A lower bound from overlapping impurity models for an open sawtooth chain of 5 triangles in the Hubbard model

The 11 sites have one orbital each, and the 15 bonds are 1–2–3–4–5–6, 1–7, 2–7, 2–8, 3–8, 3–9, 4–9, 4–10, 5–10, 5–11 and 6–11. The Hamiltonian is H = −t Σ hᵢⱼ + U Σ nᵢ↑nᵢ↓, where hᵢⱼ = Σσ (c†ᵢσ cⱼσ + h.c.) hops along a bond. Here t = 1 and U = 6, so energies are in units of t.

We bound E₀, the lowest energy of this finite lattice model with 12 electrons, by writing H as small impurity models plus free electrons.

Bounds are rounded outwards (lower ones down, upper ones up). Gaps and their percentages come from the printed numbers.

The one-electron levels are −3.027, −2.446, −1.631, −0.797, −0.201, 1 (twice), 1.265, 1.370, 1.594 and 1.872, so 12 free electrons leave an open shell, with two in the two orbitals at 1. The best determinant found, with Sᶻ = 1, gives 0.927 and a Lanczos vector of spin 1 over 213,444 determinants gives E₀ ≤ −0.544. The difference, 1.471, serves as the correlation energy.

Let P be the spin-summed density matrix of free electrons at a temperature τ. For τ = 1, the best of seven tried for single sites, the chemical potential is 0.45 and the occupations, each rounded from its full value, are 1.94, 1.90, 1.78, 1.55, 1.31, 0.73 (×2), 0.61, 0.57, 0.48 and 0.39. In P, site i is tied to just one other orbital, its bath fᵢ ∝ Σ Pᵢⱼcⱼ over j ≠ i. Since 6n↑n↓ = 3(n − 1)² + 3(n − 1), we take from H, for each site, the two-orbital piece 3(nᵢ − 1)² − vΣσ(c†ᵢσfᵢσ + h.c.) + a(nᵢ − 1) + b(Σσ f†ᵢσfᵢσ − 1), with fᵢ normalized. What remains has no interaction, and the lowest energies of all the parts add up to a lower bound, although the fᵢ overlap. A piece's lowest energy is taken over all electron numbers. Below, fᵢ is row i of 100P, rounded and without its smallest entries, for the first of the equivalent sites; v, a and b are tuned; and the slack is the piece's mean in the symmetry-averaged trial state less its bound.

sites | fᵢ ∝ | v | a | b | energy ≥ | slack
1, 6, 7, 11 | 38c₇ + 34c₂ − 6c₈ − 5c₃ | 0.56 | −1.63 | −0.26 | −0.4344 | 0.134
2, 5 | 35c₈ + 34c₁ + 34c₇ + 32c₃ − 5c₉ − 4c₄ | 0.98 | −1.46 | −0.62 | −1.0037 | 0.198
3, 4 | 35c₈ + 35c₉ + 32c₂ + 32c₄ − 5c₁ − 5c₇ − 5c₁₀ − 4c₅ | 0.88 | −1.4 | −0.53 | −0.8483 | 0.202
8, 10 | 35c₂ + 35c₃ − 6c₁ − 6c₇ − 6c₉ − 5c₄ | 0.54 | −1.6 | −0.24 | −0.4073 | 0.128
9 | 35c₃ + 35c₄ − 6c₈ − 6c₁₀ − 5c₂ − 5c₅ | 0.57 | −1.6 | −0.26 | −0.4446 | 0.119

The 11 pieces add up to at least −6.7008. H's one-body matrix less theirs has eigenvalues e = 1.597, 1.855, 1.896, 1.937, 1.946 (three times), 1.950, 1.961, 2.007 and 2.080, and the remainder is Σ e(n − 1) over those orbitals, plus (U/2)(12 − 11) = 3. With 12 electrons Σ e(n − 1) is at least 1.233, so E₀ ≥ 3 + 1.233 − 6.7008 = −2.4678. The 11 pieces' slacks add up to 1.711, which is 89% of the 1.9238 between this and the upper bound.

With P unrounded, τ sets how far the baths reach. A piece can also be a bond with its baths (orthogonalized to it and each other), any one-body terms and tuned shares of U. Each bound is found and verified in about 0.2 s for sites and 0.8 s for bonds, and gaps are shares of the correlation energy.

τ | neighbours' share of Σ Pᵢⱼ², i ≠ j | E₀ ≥ from 11 sites | gap | E₀ ≥ from 15 bonds | gap
0.1 | 84% | −3.551 | 204% | −1.801 | 85%
0.2 | 85% | −3.201 | 181% | −1.795 | 85%
0.3 | 86% | −3.047 | 170% | −1.790 | 85%
0.5 | 91% | −2.832 | 156% | −1.797 | 85%
0.7 | 94% | −2.682 | 145% | −1.782 | 84%
1 | 97% | −2.553 | 137% | −1.753 | 82%
2 | 99.6% | −2.583 | 139% | −1.729 | 81%

At τ = 2, the 21 connected triples with their baths (up to six orbitals, 33 s) give E₀ ≥ −1.014, a gap of 32%. Without baths, the bounds and gaps are −7.945 (503%) for sites, −6.287 (390%) for bonds, −1.751 (82%) for triples and −1.313 (52%) for connected sets of four. At best, −1.014 ≤ E₀ ≤ −0.544. At other U, the best of those temperatures give:

U | best determinant | E₀ ≤ | τ | E₀ ≥ from sites | gap | τ | E₀ ≥ from bonds | gap
0.5 | −12.6364 | −12.6664 | 0.5 | −12.7679 | 338% | 0.1 | −12.6884 | 73%
1 | −11.086 | −11.205 | 0.7 | −11.402 | 166% | 0.1 | −11.279 | 62%
2 | −8.046 | −8.508 | 1 | −8.985 | 103% | 0.3 | −8.762 | 55%
4 | −2.758 | −4.011 | 1 | −5.353 | 107% | 1 | −4.786 | 62%
8 | 3.753 | 2.303 | 2 | −0.109 | 166% | 2 | 0.887 | 98%